An infinite staggered square bilayer of S, with a cell of 4.3 bohr and model ions

The sheet has two perpendicular axes of 4.3 bohr, and each cell holds S at (0, 0, 1.5), (1/2, 1/2, −1.5), given as two fractions of those axes and a height z in bohr. The atoms are clamped model ions, with Z = 6, r_c = 0.8 for S. They repel as point charges, and attract an electron by −Z[erf(2r/r_c + 2) + erf(2r/r_c − 2)]/2r. Electrons, N = 12 per cell, move in all of three-dimensional space with kinetic energy p²/2 and repulsion 1/r (atomic units). Bound the ground-state energy per cell, e, in the limit of large periodic supercells. Then do the same for a second geometry (buckled honeycomb sheet), with N = 12. That sheet has two axes of 6.2 bohr at 120°, and each cell holds S at ±(1/3, 2/3, 0.8), given as two fractions of those axes and a height z in bohr.

Bounds are rounded outwards (lower ones down, upper ones up). Gaps, percentages and bounds on energy differences come from the printed numbers.

From below. Replace the repulsion by erf(r/s)/r with s = 1.3, which is smaller and has a positive Fourier transform. Its energy then lies above its tangent at any reference charge (Onsager). Neutralize each ion by Gaussian clouds ∝ exp(−r²/w²), with the charges 6 (w = 1.7). The electrons become independent, and a cloud of charge q adds q erf(r/√(w² + s²))/r to its ion's potential, which makes it short-ranged:

r | 0.4 | 0.8 | 2 | 4
S | 1.9 | −0.73 | −0.56 | −0.012

The constants per cell are −N/(s√π) = −5.208 for the electrons' self-energy, −14.863 for the clouds', and 1.830 from the leftover repulsions Σqq′ erfc(d/√(w² + w′² + s²))/d between sites at distance d. They come from these pairs, at unrounded d:

pair | d | number per cell | energy
S–S | 4.271 | 4 | 0.913
S–S | 4.300 | 4 | 0.873
S–S | 6.081 | 4 | 0.039
S–S | 7.431 | 8 | 0.005
others | – | – | 0.0002

Neumann walls can only lower the levels, so cut space at a centred slab of thickness 13. Outside it the potential exceeds −0.0013, so nothing there lies below the Fermi level, −0.0173. Each screened ion's potential is negative from the walls on, so adding its mirror images lowers the potential inside and makes it periodic. Those bands are certified with 865 cosine and plane waves, where a Schur complement for the others costs 0.0084, and on 121 k-points, where concavity in k costs 0.053. With both allowances they sum to at least −4.735, and the occupied ones, with all but the farthest waves' part of that complement, are:

band | near k = 0 | sampled range | electrons | energy
1 | −0.984 | −0.984 to −0.502 | 2 | −1.630
2 | −0.690 | −0.734 to −0.502 | 2 | −1.243
3 | −0.329 | −0.473 to −0.299 | 2 | −0.782
4 | −0.049 | −0.459 to −0.049 | 2 | −0.561
5 | −0.040 | −0.280 to −0.030 | 2 | −0.290
6 | −0.013 | −0.219 to 0.035 | 1.34 | −0.135
7 | 0.090 | −0.102 to 0.196 | 0.51 | −0.033
8 | 0.187 | −0.102 to 0.197 | 0.15 | −0.007
The energies total −4.681. Concavity, the farthest waves and rounding take off another 0.054.

From above. Take Bloch orbitals that vanish on the walls (816 waves, periodic parts frozen around each of 36 k-points). Confining the electric field to the slab can only raise its energy (Thomson), which bounds the electrostatics by an Ewald sum over mirror images, whose cores only repel. The freezing damps exchange at separation r by no more than a factor 1 − (r/14)², and what lies beyond is negative and dropped.

trial state | kinetic | ions and Hartree ≤ | exchange ≤ | e ≤ | time
unpolarized | 7.922 | −22.500 | −4.036 | −18.61 | 20 s

The lower bound depends on the clouds as follows, each with its own s. The sums list the three constants in the order above, and gaps are relative to the trial state's exchange energy.

clouds | s | constants + bands | e ≥ | gap to −18.61, over 4.036 | time
points (w = 0) | 2.1 | −3.224 − 19.344 + 0.263 − 4.168 | −26.48 | 195% | 2 s
6 (w = 1.7) | 1.3 | −5.208 − 14.863 + 1.830 − 4.735 | −22.98 | 108% | 2 s

At fixed clouds, s trades two losses, measured here in the best trial state: the dropped repulsion erfc(r/s)/r, mirror images included, and the energy of the density's fluctuations about its mean.

s | dropped repulsion | fluctuations | constants + bands | e ≥
0.59 | 0.358 | 7.74 | −11.475 − 16.409 + 0.978 − 1.320 | −28.23
0.91 | 0.904 | 4.03 | −7.440 − 15.802 + 1.257 − 2.276 | −24.27
1.3 | 1.98 | 2.21 | −5.208 − 14.863 + 1.830 − 4.735 | −22.98
1.6 | 3.14 | 1.52 | −4.231 − 14.066 + 2.489 − 7.711 | −23.52
2 | 5.11 | 1.01 | −3.385 − 12.989 + 3.710 − 12.545 | −25.21

The walls can also be moved in. The spreads are the electrons' uncertified rms z.

slab | potential outside ≥ | e ≥ (Neumann) | spread | e ≤ (Dirichlet) | spread
9 | −0.11 | −23.17 | some at the floor | −18.42 | 1.82
11 | −0.014 | −23.00 | 1.90 | −18.58 | 1.88
13 | −0.0013 | −22.98 | 1.88 | −18.61 | 1.90

So −22.98 ≤ e ≤ −18.61, a gap of 0.364 per electron. Per cell it is 108% of the trial exchange energy and 23% of the upper bound's size. Narrowing the slab to 9 costs 0.19 below and 0.19 above, and there the proved floor outside, which is not sharp, limits the Fermi level. At s = 1.3 the two losses make up 45.3% and 50.6% of the gap, and the band sum's allowances 1.4%, which leaves 2.7% for the rest.

The second sheet. With s = 1.4 and the clouds 6 (w = 1.7), the pair terms include 1.274 from 3 S–S at 3.921, 0.057 from 6 S–S at 6.200 and 0.003 from 3 S–S at 7.336. In a slab of 11, the floor outside is −0.0034 and the bands fill to −0.0241:

band | near k = 0 | sampled range | electrons | energy
1 | −0.880 | −0.880 to −0.728 | 2 | −1.624
2 | −0.475 | −0.728 to −0.475 | 2 | −1.237
3 | −0.297 | −0.436 to −0.297 | 2 | −0.745
4 | −0.297 | −0.330 to −0.236 | 2 | −0.611
5 | −0.205 | −0.236 to −0.119 | 2 | −0.343
6 | −0.113 | −0.128 to 0.014 | 1.65 | −0.160
7 | −0.039 | −0.047 to 0.074 | 0.32 | −0.014
8 | −0.039 | −0.039 to 0.096 | 0.03 | −0.001
The energies total −4.735. Concavity, the farthest waves and rounding take off another 0.035.

trial state | kinetic | ions and Hartree ≤ | exchange ≤ | e ≤ | time
unpolarized | 7.320 | −22.261 | −3.867 | −18.80 | 7 s

clouds | s | constants + bands | e ≥ | gap to −18.80, over 3.867 | time
points (w = 0) | 2.1 | −3.224 − 19.344 + 0.229 − 3.581 | −25.92 | 184% | 5 s
6 (w = 1.7) | 1.4 | −4.836 − 14.601 + 1.334 − 4.770 | −22.88 | 106% | 4 s

s | dropped repulsion | fluctuations | constants + bands | e ≥
0.63 | 0.357 | 7.18 | −10.746 − 16.345 + 0.722 − 1.229 | −27.60
0.98 | 0.896 | 3.67 | −6.908 − 15.646 + 0.927 − 2.269 | −23.90
1.4 | 1.89 | 2.00 | −4.836 − 14.601 + 1.334 − 4.770 | −22.88
1.8 | 3.16 | 1.27 | −3.761 − 13.526 + 1.917 − 8.182 | −23.56
2.1 | 4.30 | 0.951 | −3.224 − 12.725 + 2.496 − 11.088 | −24.55

slab | potential outside ≥ | e ≥ (Neumann) | spread | e ≤ (Dirichlet) | spread
7 | −0.20 | −23.33 | some at the floor | −18.41 | 1.31
9 | −0.030 | −22.91 | some at the floor | −18.75 | 1.42
11 | −0.0034 | −22.88 | 1.46 | −18.80 | 1.46

So −22.88 ≤ e ≤ −18.80, a gap of 0.340 per electron. Per atom, the second energy minus the first lies between −2.14 and 2.09, though the upper bounds alone differ by −0.10.